Effective mass along ∇x from the ground state's density, in a base-centred orthorhombic lattice with space group Aea2

In the infinite continuum, H = −∇² + (∇²√ρ)/√ρ has ground state √ρ, where

ρ = 1 + 0.4 C₁ − 0.6 C₂ + 0.4 C₃
C₁ = sin 2z
C₂ = cos x cos y cos z
C₃ = sin 2x sin y cos z

The coordinates are the phases of the reciprocal basis vectors, in which ∇² = ∂x² + 1.5∂y² + 0.5∂z². For small k along ∇x the lowest band is φ|k|². Bound φ = m/m*, which is also a mean-field condensate's superfluid fraction at this density.

Bounds are rounded outwards (lower ones down, upper ones up). Percentages come from the printed numbers.

For periodic u, the state √ρ exp(iκ(x + u)) has energy κ²J, where J = ⟨ρ|∇(x + u)|²⟩ is a mean over the cell. The best u is exact to order κ², so φ = min J. Subdividing the cell proves 0.11 ≤ ρ ≤ 1.89, so φ ≥ 0.11. By Cauchy–Schwarz, any conserved current also gives a lower bound. A uniform one gives φ ≥ 1/⟨1/ρ⟩ ≥ 0.78, and straight streamlines (Leggett) the mean of each line's harmonic mean, φ ≥ 0.91. At fixed x, ρ averages to 1, so no u(x) improves on φ ≤ 1.

Any u has a residual r = ∇·ρ∇(x + u), and correcting it would lower J by exactly ⟨r (−∇·ρ∇)⁻¹ r⟩. Replacing ρ there by its extremes puts the minimum between J − R/0.11 and J − R/1.89, where R = ⟨r (−∇²)⁻¹ r⟩. These 18 waves are needed, with −∇²f = tf:

wave | t | mean square
f₁ = sin x cos y cos z | 3 | 1/8
f₂ = cos 2x sin y cos z | 6 | 1/8
f₃ = sin x cos y sin z | 3 | 1/8
f₄ = sin 2x | 4 | 1/2
f₅ = cos 2x sin y sin z | 6 | 1/8
f₆ = sin 2x cos 2z | 6 | 1/4
f₇ = cos x sin 2y | 7 | 1/4
f₈ = sin x cos y sin 3z | 7 | 1/8
f₉ = cos x sin 2y cos 2z | 9 | 1/8
f₁₀ = sin 2x cos 2y | 10 | 1/4
f₁₁ = cos 2x sin y sin 3z | 10 | 1/8
f₁₂ = sin 2x cos 2y cos 2z | 12 | 1/8
f₁₃ = cos 3x sin 2y | 15 | 1/4
f₁₄ = sin 4x | 16 | 1/2
f₁₅ = cos 3x sin 2y cos 2z | 17 | 1/8
f₁₆ = sin 4x cos 2z | 18 | 1/4
f₁₇ = sin 4x cos 2y | 22 | 1/4
f₁₈ = sin 4x cos 2y cos 2z | 24 | 1/8

∇x·∇C₁ = 0, ∇x·∇C₂ = −f₁ and ∇x·∇C₃ = 2 f₂. So u = 0 has r = 0.6 f₁ + 0.8 f₂ and R = 0.6²×(1/8)/3 + 0.8²×(1/8)/6 ≈ 0.02833, giving 0.742 ≤ φ ≤ 0.986, which gains nothing from below. Next vary u in f₁ and f₂.

−∇·(C₁∇f₁) = f₃ + 2 f₈
−∇·(C₂∇f₁) = (1/4) f₄ + (3/8) f₆ + (5/8) f₁₀ + (3/4) f₁₂
−∇·(C₃∇f₁) = (1/4) f₇ + (3/8) f₉ − (3/4) f₁₃ − (7/8) f₁₅
−∇·(C₁∇f₂) = (5/2) f₅ + (7/2) f₁₁
−∇·(C₂∇f₂) = (5/8) f₇ + (3/4) f₉ + (9/8) f₁₃ + (5/4) f₁₅
−∇·(C₃∇f₂) = f₁₄ + (9/8) f₁₆ − (11/8) f₁₇ − (3/2) f₁₈

With coefficients c₁ and c₂, J = 1 − 0.15 c₁ − 0.2 c₂ + 0.375 c₁² + 0.75 c₂². Near its minimum, u = 0.2 f₁ + 0.13 f₂ has J ≈ 0.9717 and
r = 0.02 f₂ − 0.08 f₃ + 0.03 f₄ − 0.13 f₅ + 0.045 f₆ + 0.02875 f₇ − 0.16 f₈ + 0.0285 f₉ + 0.075 f₁₀ − 0.182 f₁₁ + 0.09 f₁₂ + 0.14775 f₁₃ − 0.052 f₁₄ + 0.1675 f₁₅ − 0.0585 f₁₆ + 0.0715 f₁₇ + 0.078 f₁₈.
Then R ≈ 0.00275 (its largest parts being 17% from f₈, 15% from f₁₁ and 13% from f₁₃), so 0.946 ≤ φ ≤ 0.971. The best u has the symmetry of ∇x·∇ρ, and all such waves up to a cutoff give:

symmetrized waves in u | J ≤ | φ ≥ | φ ≤ | width/(1 − φ) | time
11 with t ≤ 6 | 0.971 | 0.951 | 0.970 | 59% | 1 ms
25 with t ≤ 12 | 0.9694 | 0.9595 | 0.9688 | 29% | 2 ms
62 with t ≤ 22 | 0.9682 | 0.9658 | 0.9681 | 7.1% | 1 ms
137 with t ≤ 38 | 0.96782 | 0.96732 | 0.96779 | 1.5% | 2 ms
311 with t ≤ 63 | 0.967724 | 0.967657 | 0.967720 | 0.20% | 8 ms
436 with t ≤ 79 | 0.967715 | 0.967687 | 0.967713 | 0.081% | 18 ms

So 1.033364 ≤ m*/m ≤ 1.033392. The table's percentages take 1 − φ as 0.032287. Second order in ρ − 1 gives 1 − 0.02833, which is provably too high, by about 12% of 1 − φ. Along ∇y, φ lies in [0.9682, 0.9684], so that direction is lighter. Along ∇z, φ lies in [0.9020, 0.9021], so that direction is heavier.

Changing the modulation gives:

ρ | second order | certified φ
1 + 0.2 C₁ − 0.3 C₂ + 0.2 C₃ | 0.9929 | [0.9927, 0.9928]
1 − 0.6 C₂ + 0.4 C₃ | 0.9717 | [0.9701, 0.9702]
1 + 0.4 C₁ + 0.4 C₃ | 0.9867 | [0.9854, 0.9855]
1 + 0.4 C₁ − 0.6 C₂ | 0.9850 | [0.9835, 0.9836]